When does the well e^(−r) + 10e^(−8r) first bind in the s wave? Pointwise and averaged bounds

Take H = −∇² − g v(r) (ħ = 1, mass ½) in the continuum in three dimensions, with v(r) = e^(−r) + 10e^(−8r). Bound states with ℓ = 0 appear at g = g₁, g₂, …. Write the radial function at zero energy as f/r, and bound g₁ by iterating from f₀ = 1 − e^(−2r). Compare the start 1 − e^(−3r), and the case of v multiplied by e^(−r).

Bounds are rounded outwards (lower ones down, upper ones up), and Temple's parameter ρ is rounded down. Errors and gaps come from the printed numbers.

Let h = Gf be the bounded solution of −h″ = v f with h(0) = 0. G has a positive kernel and eigenvalues 1/gⱼ, so g₁ lies between the extremes of f/Gf for any positive f (Collatz–Wielandt). Put fₙ₊₁ = Gfₙ.

v f₀ = e^(−r) − e^(−3r) + 10e^(−8r) − 10e^(−10r)
f₁ = 1361/1440 − e^(−r) + e^(−3r)/9 − 5e^(−8r)/32 + e^(−10r)/10
f₀/f₁ has its minimum 1/(1361/1440) = 1440/1361 ≈ 1.0580 at r = ∞, and has its maximum, from the slopes, 2/(11/12) = 24/11 ≈ 2.1818 at r = 0. Indeed f₀ − (1440/1361)f₁ = z(1 − z)(1440 + 79z − 81z² − 81z³ − 81z⁴ − 81z⁵ − 81z⁶ + 144z⁷ + 144z⁸)/1361 ≥ 0, with z = e^(−r).
v f₁ = 1361e^(−r)/1440 − e^(−2r) + e^(−4r)/9 + 1361e^(−8r)/144 − 325e^(−9r)/32 + 109e^(−11r)/90 − 25e^(−16r)/16 + e^(−18r)
f₂ = 29360675/40144896 − 1361e^(−r)/1440 + e^(−2r)/4 − e^(−4r)/144 − 1361e^(−8r)/9216 + 325e^(−9r)/2592 − 109e^(−11r)/10890 + 25e^(−16r)/4096 − e^(−18r)/324
f₁/f₂ has its minimum (1361/1440)/(29360675/40144896) ≈ 1.2923 at r = ∞, and has its maximum, from the slopes, (11/12)/(5017/8448) = 7744/5017 ≈ 1.5436 at r = 0. Then f₃ and f₄ are found in the same way, but not written out.

G is symmetric, so aᵢ₊ⱼ = ∫₀^∞ v fᵢ fⱼ dr depends only on i + j, and each aₖ/aₖ₊₁ is a Rayleigh quotient above g₁.
a₀ = 1 − 2/3 + 1/5 + 5/4 − 2 + 5/6 = 37/60 ≈ 0.6166667
a₁ = 2135489/4942080 ≈ 0.4321033, a₀/a₁ = 3047616/2135489 ≈ 1.427128
a₂ ≈ 0.3131019, a₁/a₂ ≈ 1.380072
a₃ ≈ 0.2286988, a₂/a₃ ≈ 1.369058
a₄ ≈ 0.1673611, a₃/a₄ ≈ 1.366499

Temple's inequality needs a number ρ ≤ g₂. Here Tr G = ∫ r v dr = 37/32 = 1.15625, so g₁ ≤ a₁/a₂ ≤ 1.381 gives g₂ ≥ 1/(37/32 − 1/1.381) ≥ 2.31. With ρ = 2.31, g₁ ≥ (ρaₖ₊₁ − aₖ)/(ρaₖ₊₂ − aₖ₊₁) if the numerator is positive, and k = 0 gives about 0.381492/0.291162. The row for fₙ gives the extremes of fₙ₋₁/fₙ, and then Temple's lower and Rayleigh's upper bound from the unrounded moments up to a₂ₙ, each pair with its relative gap.

iterate | least ratio | greatest | gap/g₁ | Temple | Rayleigh | gap/g₁
f₁ | 1.05 | 2.19 | 83% | 1.310 | 1.381 | 5.2%
f₂ | 1.292 | 1.55 | 19% | 1.3627 | 1.36650 | 0.28%
f₃ | 1.348 | 1.408 | 4.4% | 1.36556 | 1.365768 | 0.015%
f₄ | 1.3616 | 1.3753 | 1.0% | 1.3657174 | 1.3657282 | 0.00079%

A validated node count gives 1.36572592 < g₁ < 1.36572593, and g₂ ≈ 5.885. Measured from the middle of that interval, the last step divided the least ratio's error by 4.3 and Rayleigh's by 18. Knowing g₂ ≥ 5.88 would raise Temple's bound at f₂ to 1.3657243, and cut its error from 0.22% to 0.00012%.

Starting instead from f₀ = 1 − e^(−3r):
v f₀ = e^(−r) − e^(−4r) + 10e^(−8r) − 10e^(−11r)
f₁ = 3915/3872 − e^(−r) + e^(−4r)/16 − 5e^(−8r)/32 + 10e^(−11r)/121
f₀/f₁ has its minimum 1/(3915/3872) = 3872/3915 ≈ 0.98902 at r = ∞, and has its maximum, from the slopes, 3/(12/11) = 11/4 = 2.75 at r = 0. Indeed f₀ − (3872/3915)f₁ = z(1 − z)(3872 + 3872z − 43z² − 285z³ − 285z⁴ − 285z⁵ − 285z⁶ + 320z⁷ + 320z⁸ + 320z⁹)/3915 ≥ 0, with z = e^(−r). Then f₂ is found in the same way, but not written out.
a₀ = 1 − 1/2 + 1/7 + 5/4 − 20/11 + 5/7 = 243/308 ≈ 0.7889610
a₁ ≈ 0.5278996, a₀/a₁ ≈ 1.494529
a₂ ≈ 0.3782755, a₁/a₂ ≈ 1.395543
So a₁/a₂ gives g₁ ≤ 1.396, an error of 2.2% instead of 1.1%, and f₁/f₂ lies between 1.268 and 1.65, a gap of 28% instead of 19%.

For v multiplied by e^(−r), from f₀ = 1 − e^(−2r):
v f₀ = e^(−2r) − e^(−4r) + 10e^(−9r) − 10e^(−11r)
f₁ = 35803/156816 − e^(−2r)/4 + e^(−4r)/16 − 10e^(−9r)/81 + 10e^(−11r)/121
f₀/f₁ has an interior minimum just above 4.22 at r ≈ 0.13, and has an interior maximum just below 4.427 at r ≈ 0.79. Then f₂ is found in the same way, but not written out.
a₀ = 1/2 − 1/2 + 1/6 + 10/9 − 20/11 + 10/13 = 589/2574 ≈ 0.2288267
a₁ ≈ 0.052436597, a₀/a₁ ≈ 4.363875
a₂ ≈ 0.012018881, a₁/a₂ ≈ 4.362852
a₃ ≈ 0.0027549673, a₂/a₃ ≈ 4.362622
a₄ ≈ 0.00063150188, a₃/a₄ ≈ 4.362564
Tr G = 121/324 ≈ 0.37346 and g₁ ≤ a₁/a₂ ≤ 4.363 allow ρ = 6.93. Temple's quotient at f₂ is about 0.00707304/0.00162134, so the moments give 4.362465 ≤ g₁ ≤ 4.362564, while f₁/f₂ lies between 4.328 and 4.380. These gaps are 0.0023% and 1.2% of the node count's g₁ ≈ 4.3625.